The hyperfine ground state of a metal ion with 6 nuclei

A spin 3/2, S₁, has H = Σ A S₁·I (model values, MHz) with 1 × ⁵¹V (I = 7/2, A = 60), 2 × ¹H (I = 1/2, A = 40), 2 × ¹⁴N (I = 1, A = 20) and 1 × ¹⁹F (I = 1/2, A = 15). Bound the lowest energy E₀.

Bounds are rounded outwards (lower ones down, upper ones up), term by term in the sums for δ. Errors come from the printed bounds.

E₀ is at least the sum of the minima of H's parts, and for spins a ≤ b a dot product lies between −a(b+1) and ab. Nucleus by nucleus, E₀ ≥ −60×(3/2)×(7/2 + 1) − 2×40×(1/2)×(3/2 + 1) − 2×20×1×(3/2 + 1) − 15×(1/2)×(3/2 + 1) = −623.75.

Call the groups' total spins S₂ to S₅. A star of bonds has no sign problem, so by Perron–Frobenius the ground state has each at its largest size, K = 7/2 for S₂, 2×1/2 = 1 for S₃, 2×1 = 2 for S₄ and 1/2 for S₅. Lieb–Mattis gives its total spin, S = |7/2 + 1 + 2 + 1/2 − 3/2| = 11/2. The collinear state gives E₀ ≤ −(3/2)×(60×7/2 + 40×1 + 20×2 + 15×1/2) = −446.25, and group by group E₀ ≥ −60×(3/2)×(7/2 + 1) − 40×1×(3/2 + 1) − 20×(3/2)×(2 + 1) − 15×(1/2)×(3/2 + 1) = −613.75.

Slice the couplings into nested layers, each with one coupling to a sum of spins S(…):
  20 S₁·S₂ ≥ −20×(3/2)×(7/2 + 1) = −135
  20 S₁·S(2,3) ≥ −20×(3/2)×(9/2 + 1) = −165
  5 S₁·S(2,3,4) ≥ −5×(3/2)×(13/2 + 1) = −56.25
  15 S₁·S(2,3,4,5) ≥ −15×(3/2)×(7 + 1) = −180
So E₀ ≥ −536.25.

Split S₁ into 3 spins 1/2, and minimize each alone. For spin 1/2 and A > 0 the ground state has every group up and the central spin down, mixed with single flip-flops. Its energy is −ΣAK/2 − δ, where the secular equation reads δ = Σ A²K/(2ΣAK + 2δ − A). Here 2ΣAK = 595 and A²K = 60²×7/2 = 12600, 40²×1 = 1600, 20²×2 = 800, 15²×1/2 = 112.5. The right side falls with δ, so upper and lower bounds alternate, starting from half the largest A:
  δ ≤ 30 gives δ ≥ 12600/595 + 1600/615 + 800/635 + 112.5/640 ≥ 21.17 + 2.6 + 1.25 + 0.17 = 25.19
  δ ≥ 25.19 gives δ ≤ 12600/585.38 + 1600/605.38 + 800/625.38 + 112.5/630.38 ≤ 21.53 + 2.65 + 1.28 + 0.18 = 25.64
  δ ≤ 25.64 gives δ ≥ 12600/586.28 + 1600/606.28 + 800/626.28 + 112.5/631.28 ≥ 21.491 + 2.639 + 1.277 + 0.178 = 25.585
  δ ≥ 25.585 gives δ ≤ 12600/586.17 + 1600/606.17 + 800/626.17 + 112.5/631.17 ≤ 21.496 + 2.64 + 1.278 + 0.179 = 25.593
So E₀ ≥ −3×(595/4 + 25.593) = −523.029.

From above, couple spins of sizes a and b to c (a ⊗ b → c), step by step. In a coupled state Sᵢ acts as gᵢS(X) (projection theorem), with g = 1 at first. Joining X to Y adds the energy G times the product S(X)·S(Y), where G = Σ A gᵢgⱼ over the bonds between them:
  Align S(2,3) to 9/2: g = 2/9 for spin 1 and 7/9 for spin 7/2.
  Align S(4,5) to 5/2: g = 1/5 for spin 1/2 and 4/5 for spin 2.
  S₁ with S(2,3), 3/2 ⊗ 9/2 → 3: product (12 − 3.75 − 24.75)/2 = −8.25, G = 60×(7/9) + 40×(2/9) = 500/9, energy −1375/3; g scales by (3.75 − 8.25)/12 = −3/8 and 11/8.
  S(1,2,3) with S(4,5), 3 ⊗ 5/2 → 11/2: product (35.75 − 12 − 8.75)/2 = 7.5, G = 20×(−3/8)×(4/5) + 15×(−3/8)×(1/5) = −7.125, energy −53.4375.
So E₀ ≤ −1375/3 − 53.4375 = −24565/48, with S = 11/2.

Diagonalizing 29 states certifies −521.70 ≤ E₀ ≤ −521.69 MHz. Measured from the upper end, and relative to the 75.44 that it gains below the collinear state, the errors are 135% for nuclei, 122% for groups, 19% for layers, 1.8% for δ and 13% for the coupled state. At total Sᶻ = 11/2, ⟨Sᶻ⟩ ≈ −1.225 for S₁, 3.275 for S₂, 0.969 for S₃, 1.983 for S₄ and 0.498 for S₅.